TM gap above band 2 of a rectangular photonic crystal of round rods, with plane group pg

Light in the plane of an infinite crystal obeys −∇²E = (2πν)² εE, for the field perpendicular to the plane, where ν is 1 over the vacuum wavelength. The cell is spanned by perpendicular vectors of lengths 1 and 0.8. With centres in fractional coordinates, ε = 9 in discs of radius 0.08 centred at (0.35, 1/2) and (0.65, 0); ε = 9 in discs of radius 0.12 centred at (0.15, 0.15) and (0.85, 0.65); and ε = 1 elsewhere. Bound max ν₂(k) and min ν₃(k) over the Brillouin zone.

Bounds, including that on |k|, are rounded outwards (lower ones down, upper ones up). So are the percentages that bound gap/midgap, which come from the printed bounds on ν.

Wave vectors are listed in the reciprocal basis, so exp(2πi G·r) is periodic for integers G = (h, j), and |G|² = h² + 1.5625j². The discs fill f = 2×π×0.08²/0.8 ≈ 0.05027 and 2×π×0.12²/0.8 ≈ 0.1131 of the cell. So ε has mean 2.307 and Fourier coefficients 8 × Σ f F S, where F = 2J₁(x)/x at x = 2π|G| × radius, and S is the mean of exp(−2πi G·r) over the centres. These are the first few, with each entry calculated from unrounded values:

G | G² | x | F | S | coefficient
(1, 0) | 1 | 0.50, 0.75 | 0.969, 0.931 | −0.588, 0.588 | 0.266
(0, 1) | 1.5625 | 0.63, 0.94 | 0.951, 0.893 | 0, 0 | 0
(1, 1) | 2.5625 | 0.80, 1.21 | 0.921, 0.829 | 0.809i, −0.655 − 0.476i | −0.491 − 0.057i
(2, 0) | 4 | 1.01, 1.51 | 0.879, 0.741 | −0.309, −0.309 | −0.317
(2, 1) | 5.5625 | 1.19, 1.78 | 0.834, 0.654 | −0.951i, −0.769 − 0.559i | −0.455 − 0.650i
(0, 2) | 6.25 | 1.26, 1.88 | 0.815, 0.617 | 1, −0.309 − 0.951i | 0.155 − 0.531i
(1, 2) | 7.25 | 1.35, 2.03 | 0.788, 0.566 | −0.588, −0.182 − 0.559i | −0.279 − 0.286i

Write [g] for a function's matrix in the kept plane waves. Ritz's method, with [ε], gives upper bounds. By Cauchy–Schwarz, multiplication by a positive g is at least the operator that is [1/g]⁻¹ on those waves and 0 on the rest. Apply that to g = c − ε, with a constant c > 9. The omitted waves then decouple and see ε = c. So replacing [ε] by c − [1/g]⁻¹ gives lower bounds, so long as each omitted wave has |k + G|² ≥ cν².

For example, at k = (1/2, 0) keep the two waves with |k + G|² = 0.25, the next having 1.8125. The better standing wave puts 0.1634 + 0.0332 of its square in the discs, so ν₁² ≤ 0.25/(0.1966×9 + 0.8034×1), or ν₁ ≤ 0.312. For ν = 0.279, c ≈ 23.28, and the replacement's larger eigenvalue is c − 1/(0.1966×0.070028 + 0.8034×0.044883) ≈ 3.210, at most |k|²/ν² ≈ 3.212. So ν₁ ≥ 0.279 there.

Symmetry and time reversal leave 1/4 of the zone, a quadrilateral with corners Γ = (0, 0), X = (1/2, 0), Y = (0, 1/2) and S = (1/2, 1/2). There |k| ≤ 0.801, so c = (least omitted |G| − 0.801)²/0.68², rounded down, serves up to ν = 0.68. Where a coarse search puts the edges:

waves | next G² | c | ν₂ at Γ | ν₃ at (1/2, 3/8) | time
15 | 6.25 | 6.24 | ≤ 0.541, no lower bound | ≤ 0.580, no lower bound | 4 ms
47 | 18.0625 | 25.7 | [0.512, 0.524] | [0.541, 0.560] | 13 ms
133 | 55.0625 | 94.7 | [0.5209, 0.5226] | [0.5539, 0.5559] | 75 ms
353 | 140.5625 | 264 | [0.52200, 0.52233] | [0.55521, 0.55562] | 0.9 s

With 353 waves, the symmetry points and corners have:

k | vacuum ν² | ν₂ | ν₃
Γ | 0, 1 (×2) | [0.522, 0.523] | [0.616, 0.618]
X | 1/4 (×2), 29/16 (×4) | [0.337, 0.339] | [0.627, 0.629]
Y | 0.39 (×2), 1.39 (×4) | [0.386, 0.388] | [0.631, 0.633]
S | 0.64 (×4) | [0.439, 0.441] | [0.559, 0.561]

The quadratic form is convex in k. So on a triangle, the top Ritz value in the centre's two lowest states is greatest at a corner, and bounds ν₂ from above. Five triangles give ν₂ ≤ 0.5717:

corners | its ν there
Γ, (0, 1/4), (1/4, 1/4) | 0.5420, 0.5225, 0.4909
Γ, X, (1/4, 1/4) | 0.5717, 0.3624, 0.4829
(0, 1/4), Y, (1/4, 1/4) | 0.5136, 0.4256, 0.5183
(1/4, 1/4), Y, S | 0.5230, 0.4229, 0.4841
(1/4, 1/4), X, S | 0.4877, 0.3522, 0.5120

For ν₃, take the lower-bound form, replace it by its tangent in k at the centre, and add a large penalty, of rank two, on its own two lowest states there. The least eigenvalue is then at most ν₃², and concave in k, so it's least at a corner. Five triangles give ν₃ ≥ 0.5031:

corners | its ν there
Γ, Y, (1/4, 1/4) | 0.5876, 0.5521, 0.5698
Γ, X, (1/4, 1/4) | 0.5759, 0.6070, 0.5755
(1/4, 1/4), Y, S | 0.5479, 0.6016, 0.5046
(1/4, 1/4), X, (1/2, 1/4) | 0.5721, 0.6178, 0.5836
(1/4, 1/4), (1/2, 1/4), S | 0.5780, 0.5779, 0.5031

Now bisect the worst cell repeatedly, each half keeping its parent's bound if that is better.

triangles | max ν₂ ≤ | min ν₃ ≥ | gap/midgap ≥ | time
2 + 2 | 0.6133 | 0.4259 | not proved | 0.7 s
5 + 5 | 0.5717 | 0.5031 | not proved | 2.1 s
20 + 20 | 0.5231 | 0.5475 | 4.5% | 9.1 s
80 + 80 | 0.5224 | 0.5491 | 4.9% | 32 s

So 0.5224 < ν < 0.5491 has no TM mode. Conversely ν₂ ≥ 0.5220 at Γ and ν₃ ≤ 0.5496 at about (0.500, 0.430), which encloses both edges and limits the ratio to 5.2%. Before rounding, the cutoff's uncertainty in those two levels makes up nearly all of the enclosures' combined width. Those two Ritz states hold 89% and 68% of their electric energy where ε = 9.

TE modes fill this gap: band 2 runs from below 0.448 at X to above 0.679 at Γ.

With 147 waves and other sizes:

radius | max ν₂ | min ν₃
0.065, 0.105 | [0.561, 0.564] | [0.598, 0.602]
0.075, 0.115 | [0.533, 0.536] | [0.563, 0.567]
0.085, 0.125 | [0.508, 0.511] | [0.531, 0.535]
0.095, 0.135 | [0.486, 0.489] | [0.503, 0.506]